First hole band in a continuum model of twisted bilayer WS₂ at 2.5°, with a 20 meV bias

Take a moiré period of 7.3 nm and a mass of 0.4 mₑ, rounded so that a wave p = (h, j), in reciprocal vectors 60° apart, costs 94|p|² = 94(h² + hj + j²) meV. Summing over g = (1, 0), (−1, 1), (0, −1), and with illustrative couplings, one valley's holes see −10 Σ cos(g·r + 128°) + 10 in layer 1 and −10 Σ cos(g·r − 128°) − 10 in layer 2. Tunnelling out of layer 2 multiplies by −18 Σ exp(iq·r), over q = (−1/3, −1/3), (2/3, −1/3), (−1/3, 2/3). Bloch vector k has p = k + G + K in layer 1 and k + G − K in layer 2, with K = (1/3, 1/3). G is any reciprocal vector. With bands E₁(k) ≤ E₂(k) ≤ …, bound the first one's width W and the gap Δ = min E₂ − max E₁, and test whether the band is topological.

Bounds not marked as approximate are rounded outwards (lower ones down, upper ones up), scaled squared distances up and margins down. Percentages and bounds on W and Δ come from the printed numbers.

The potential is at least −39.8 and the tunnelling at most 54 in norm, so H ≥ 94|p|² − 93.8. Using that on the waves beyond a cutoff, in the Schur complement, gives a lower matrix to set against Ritz's. At Γ and ±K, combine each wave with its turns by 120°, which takes (1, 0) to (−1, 1), and by 240°, weighted by 1, ωᵐ and ω²ᵐ, with ω = exp(2πi/3). H conserves this rotation index m, and the waves with |p|² ≤ 1/3 give these small matrices:

k | m | layer: diagonal entry | size of coupling | lowest level ≤ | with more waves
Γ | 0 | 1: 94/3 + 10 − 10 cos 128° ≈ 47.49; 2: 94/3 − 10 − 10 cos 128° ≈ 27.49 | 36 | 0.2 | [−1.2, −1.1]
Γ | 1 | 1: 94/3 + 10 − 10 cos 248° ≈ 45.08; 2: 94/3 − 10 − 10 cos 248° ≈ 25.08 | 18 | 14.5 | [10.4, 10.5]
Γ | 2 | 1: 94/3 + 10 − 10 cos 8° ≈ 31.43; 2: 94/3 − 10 − 10 cos 8° ≈ 11.43 | 18 | 0.9 | [−0.2, −0.1]
K | 0 | 1: 94/3 + 10 − 10 cos 128° ≈ 47.49; 2: −10 | 18√3 | −23.6 | [−24.6, −24.5]
K | 1 | 1: 94/3 + 10 − 10 cos 8° ≈ 31.43 | – | 31.5 | [21.3, 21.4]
K | 2 | 1: 94/3 + 10 − 10 cos 248° ≈ 45.08 | – | 45.1 | [31.0, 31.1]
−K | 0 | 1: 10; 2: 94/3 − 10 − 10 cos 128° ≈ 27.49 | 18√3 | −13.6 | [−14.9, −14.8]
−K | 1 | 2: 94/3 − 10 − 10 cos 8° ≈ 11.43 | – | 11.5 | [4.5, 4.6]
−K | 2 | 2: 94/3 − 10 − 10 cos 248° ≈ 25.08 | – | 25.1 | [16.7, 16.8]

In the whole zone |k| ≤ 1/√3, and one lower matrix serves for all levels below 23 if the omitted waves lie higher:

waves | omitted waves at least | upper − lower for E₁ and E₂ at the corners
24 | 94(√(13/3) − 1/√3)² − 93.8 ≈ 119 | up to about 0.13
42 | 94(√(19/3) − 1/√3)² − 93.8 ≈ 260 | up to about 0.0027

The rotations and a mirror with complex conjugation leave 1/6 of the zone, a triangle with corners Γ = (0, 0), K′ = (2/3, −1/3) and K = (1/3, 1/3) (K′ is equivalent to −K). Cut it into cells, and let μ ≤ E₁ be the lower matrix's least eigenvalue. For any point c, μ − 94|k − c|² is concave in k, so its least value at the corners bounds the whole cell. With rounded entries, four triangles give E₁ ≥ −26.1:

corners | μ there | c | 94 × squared distance to c | least difference
Γ, (1/3, −1/6), (1/6, 1/6) | −1.2, −12.3, −18.1 | (0.19, 0.12) | 6.9, 5.8, 0.2 | −18.3
(1/6, 1/6), (1/3, −1/6), K | −18.1, −12.3, −24.6 | (0.33, 0.21) | 3.4, 13.3, 1.5 | −26.1
(1/3, −1/6), (1/2, 0), K | −12.3, −19.3, −24.6 | (0.33, 0.21) | 13.3, 3.6, 1.5 | −26.1
(1/3, −1/6), K′, (1/2, 0) | −12.3, −14.9, −19.3 | (0.54, −0.07) | 6.8, 4.9, 0.4 | −19.8

From above, freeze each cell's lowest state at its centre. Its energy is convex in k, so the corners prove E₁ ≤ 0.8:

corners | frozen state's energy there
Γ, (1/6, −1/12), (1/6, 1/6) | 0.8, −4.9, −16.4
(1/6, −1/12), (1/3, −1/6), (1/6, 1/6) | −5.8, −9.1, −14.7
(1/6, 1/6), (1/3, −1/6), K | −17.7, −5.1, −23.0
(1/3, −1/6), K′, K | −8.8, −5.6, −16.4

E₂ is bounded from below like E₁, after adding to the lower matrix a large multiple of the projector on the centre's lowest state, which has rank one. Conversely, E₁ ≤ −24.519 at K, E₁ ≥ −1.151 at Γ and E₂ ≤ −0.180 at Γ, so Δ ≤ 0.971 and W ≥ 23.368. The slack is the distance to that, as a share of it. Now bisect the worst cell repeatedly, each half keeping its parent's bound if that is better. Here the corner values and distances aren't rounded.

triangles, at most | min E₁ ≥ | max E₁ ≤ | min E₂ ≥ | W ≤ | slack | time
4 | −25.9 | 0.8 | −3.8 | 26.7 | 14% | 0.1 s
16 | −24.524 | −1.138 | −0.894 | 23.386 | 0.077% | 0.4 s
64 | −24.524 | −1.138 | −0.181 | 23.386 | 0.077% | 0.9 s

So 23.368 ≤ W ≤ 23.386 and 0.957 ≤ Δ ≤ 0.971 meV. The band is isolated, with Δ/W ≥ 0.040, and has m = 0, 0 and 0 at Γ, K and −K. Up to sign, their sum is the Chern number modulo 3, so that is a multiple of 3, perhaps zero.

As the bias (half of which is added to layer 1, and half taken from the last layer) varies from its 20 meV, these are the lowest state's m and the least margin by which it lies below the next:

bias | Γ | K | −K
0 | 0, by 2.5 | 0, by 31 | 0, by 31
5 | 0, by 2.4 | 0, by 35 | 0, by 28
15 | 0, by 1.5 | 0, by 42 | 0, by 22
40 | 2, by 1.9 | 0, by 60 | 0, by 9.6
80 | 2, by 6.6 | 0, by 82 | 1, by 1.8

So bands 1 and 2 touch at Γ between 15 and 40, and at −K between 40 and 80.